An exciton in a polarizable monolayer in a magnetic field

The Rytova–Keldysh attraction with screening length r₀ = 2 is v = ∫₀^∞ e^(−t) dt/√(r² + 4t²). In excitonic units the relative motion in the continuum plane has H = −½∇² + V, with V = −v + 0.0000125r² for equal masses and zero pseudomomentum in a field B = 0.01. Enclose E, the lowest level with angular momentum m = 2.

Bounds are rounded outwards (lower ones down, upper ones up), and coefficients so as to lower each tangent and raise the parabola. Gaps and percentages come from the printed numbers.

On radial functions, with measure r dr, H = −½(d²/dr² + (1/r)d/dr) + 2/r² + V. Near 0, v ≈ 0.5 ln(2.246/r) + 0.25r, and far out v ≈ 1/r − 4/r³. Since V ≥ −1/r, the Coulomb level with no nodes, n = 5/2, gives E ≥ −1²/(2·2.5²) = −2/25. V is convex in 1/r, so it lies above its tangent at r = 7, −0.0101 − 0.87/r. Hence E ≥ −0.0101 − 0.87²/(2·2.5²) ≥ −0.0707. V is concave in r², so it lies below the parabola −0.1495 + 0.0005429r² that touches at r = 9.5. Its frequency is ω = √0.0010858, so E ≤ −0.1495 + 3ω ≤ −0.0506.

The positive function ψ = r² (r + 2.1)^(0.483) exp(−0.39r) has
  Hψ/ψ = V − 0.07605 + 0.4/r + 0.76337/(r + 2.1) + 0.1248555/(r + 2.1)².
Interval arithmetic shows that this exceeds −0.068 everywhere, so by Barta's theorem E does too.
Some values, each from the unrounded v:
r | r·v | V | tangent | parabola | Hψ/ψ
0.3 | 0.322 | −1.07 | −2.91 | −0.149 | 0.524
0.9 | 0.567 | −0.629 | −0.977 | −0.149 | 0.00723
2 | 0.755 | −0.377 | −0.445 | −0.147 | −0.0597
4 | 0.881 | −0.220 | −0.228 | −0.141 | −0.0676
6 | 0.930 | −0.155 | −0.155 | −0.130 | −0.0679
9 | 0.962 | −0.106 | −0.107 | −0.106 | −0.0677
10 | 0.968 | −0.0956 | −0.0971 | −0.0952 | −0.0677
20 | 0.991 | −0.0445 | −0.0536 | 0.0677 | −0.0658
40 | 0.998 | −0.00494 | −0.0319 | 0.719 | −0.0528

Temple's E ≥ ⟨H⟩ − variance/(ρ − ⟨H⟩) needs a floor ρ under all but one level of m = 2. The tangent at r = 12, with n = 7/2, gives 0.00206 − 0.98²/(2·3.5²) ≥ −0.03714. That is used as ρ. The trial φ = r² (1 + 0.45r)exp(−0.45r) has Hφ = r² (0.6075 − 0.0455625r)exp(−0.45r) + Vφ, so ⟨H⟩ ≈ 0.06075 − 0.12921 + 0.00100 = −0.06746, the first term being kinetic, with variance 1.95e-5. Subtracting 1.95e-5/0.0303 gives E ≥ −0.0682.

Lehmann's and Ritz's bounds from r² (1 + αr)exp(−αr), with a geometric sequence of α chosen afresh in each row. The moments (uncertified) are Ritz's, and the variance is that of the mixture with the highest Temple bound. Gaps are relative to the last ⟨v⟩.
functions | first α | ratio | ⟨r⟩ | ⟨v⟩ | variance | lower | upper | gap/⟨v⟩ | seconds, given the α
1 | 0.45 | – | 8.38 | 0.129 | 2.0e-5 | −0.06811 | −0.06746 | 0.0051 | 0.006
2 | 0.39 | 1.5 | 8.73 | 0.126 | 3.7e-6 | −0.06767 | −0.06755 | 9.4e-4 | 0.005
3 | 0.46 | 1.2 | 8.60 | 0.127 | 1.1e-6 | −0.067602 | −0.067571 | 2.4e-4 | 0.005
5 | 0.4 | 1.3 | 8.64 | 0.127 | 2.0e-7 | −0.0675834 | −0.0675804 | 2.4e-5 | 0.007
8 | 0.4 | 1.2 | 8.63 | 0.127 | 3.4e-9 | −0.06758122 | −0.06758111 | 8.7e-7 | 0.01
12 | 0.3 | 1.2 | 8.63 | 0.127 | 1.9e-10 | −0.0675811277 | −0.0675811215 | 4.9e-8 | 0.01

So −0.0675811277 ≤ E ≤ −0.0675811215. Half of the variance comes from r < 2.3 with one function, and from r < 0.39 with 12. Relative to ⟨v⟩, the earlier lower bounds fall short of the best upper one by 9.8% (Coulomb), 2.5% (tangent) and 0.33% (Barta).

Varying B:
B | tangent | parabola | lower | upper
0.0035 | −0.0713 | −0.0516 | −0.06854 | −0.06853
0.007 | −0.071 | −0.0511 | −0.06814 | −0.06813
0.01 | −0.0707 | −0.0506 | −0.06759 | −0.06758
0.014 | −0.07 | −0.0495 | −0.06658 | −0.06657
0.028 | −0.0665 | −0.0434 | −0.06095 | −0.06094